An electron in a nanocrystal of cubic symmetry with 32 facets

In nm, the crystal is cut out by x + y + z ≤ 5 and 2x + y ≤ 8, with their images under every permutation and sign change of x, y and z. Bound the lowest eigenvalue λ of the continuum −∇² with hard walls, and the confinement energy 38.1λ/m meV for an effective mass of m = 0.2 electron masses.

Bounds are rounded outwards (lower ones down, upper ones up). Gaps, percentages and energies in meV come from the printed bounds.

facet | copies | corners | area | distance from (0, 0, 0) | copies×area/distance
x + y + z = 5 | 8 | (11/3, 2/3, 2/3), (3, 2, 0), (2, 3, 0), (2/3, 11/3, 2/3), (0, 3, 2), (0, 2, 3), (2/3, 2/3, 11/3), (2, 0, 3), (3, 0, 2) | 17√3/2 | 5√3/3 | 204/5
2x + y = 8 | 24 | (11/3, 2/3, −2/3), (3, 2, 0), (11/3, 2/3, 2/3), (4, 0, 0) | 2√5/3 | 8√5/5 | 10

The volume is 340/3 + 128/3 = 156, and a ball of that volume has a lower level (Faber–Krahn), so λ ≥ 0.8849. A trial state that is constant on scaled copies of the surface gives λ ≤ π²Σ(area/distance)/(3×volume) ≈ π²×50.800/(3×156.00), at most 1.072.

The section at height z or −z has the area S = 42 − 4z − 8z² for 0 ≤ z ≤ 2/3, 46 − 16z + z² for 2/3 ≤ z ≤ 2, 50 − 20z + 2z² for 2 ≤ z ≤ 3, 14 + 4z − 2z² for 3 ≤ z ≤ 11/3 and 256 − 128z + 16z² for 11/3 ≤ z ≤ 4. By Faber–Krahn in the plane it costs at least V = (2.4048255…)²π/S, so the lowest level of −f″ + Vf is a lower bound. With each slab's least V, integrate −f″ + Vf = 0.798f downwards from f(4) = 0:

down to z | largest S | V ≥ | −f′/f
3.75 | 1.000 | 18.1 | 5.35
3.5 | 3.500 | 5.19 | 2.85
3.25 | 5.875 | 3.09 | 2.02
3 | 8.000 | 2.27 | 1.60
2.75 | 10.13 | 1.79 | 1.32
2.5 | 12.50 | 1.45 | 1.12
2.25 | 15.13 | 1.20 | 0.954
2 | 18.00 | 1.00 | 0.811
1.75 | 21.06 | 0.862 | 0.688
1.5 | 24.25 | 0.749 | 0.576
1.25 | 27.56 | 0.659 | 0.473
1 | 31.00 | 0.586 | 0.375
0.75 | 34.56 | 0.525 | 0.280
0.5 | 38.00 | 0.478 | 0.187
0.25 | 40.50 | 0.448 | 0.094
0 | 42.00 | 0.432 | 0.0018

With no node and f still growing at the middle, λ ≥ 0.798. Among states even under x → −x, y → −y and z → −z, Liu's Crouzeix–Raviart bound (8706 faces) puts the first two levels above 0.905 and 2.48. Given the second, Lehmann–Goerisch turns each Ritz upper bound into a lower one, here with polynomials on 60 tetrahedra:

degree | functions | lower | upper | gap/upper | time
2 | 94 | 0.944 | 0.959 | 1.6% | 10 ms
3 | 300 | 0.94939 | 0.94995 | 0.059% | 20 ms
4 | 692 | 0.94958 | 0.94975 | 0.018% | 60 ms
6 | 2274 | 0.949655 | 0.949684 | 0.0031% | 0.4 s

With 0.949655 ≤ λ ≤ 0.949684, the energy is 180.909 to 180.915 meV, of which Faber–Krahn proves 93% and the slices 84%. The lowest level that is odd under x → −x lies in [1.91620, 1.91678], by the same method, so it is 184.12 to 184.24 meV higher.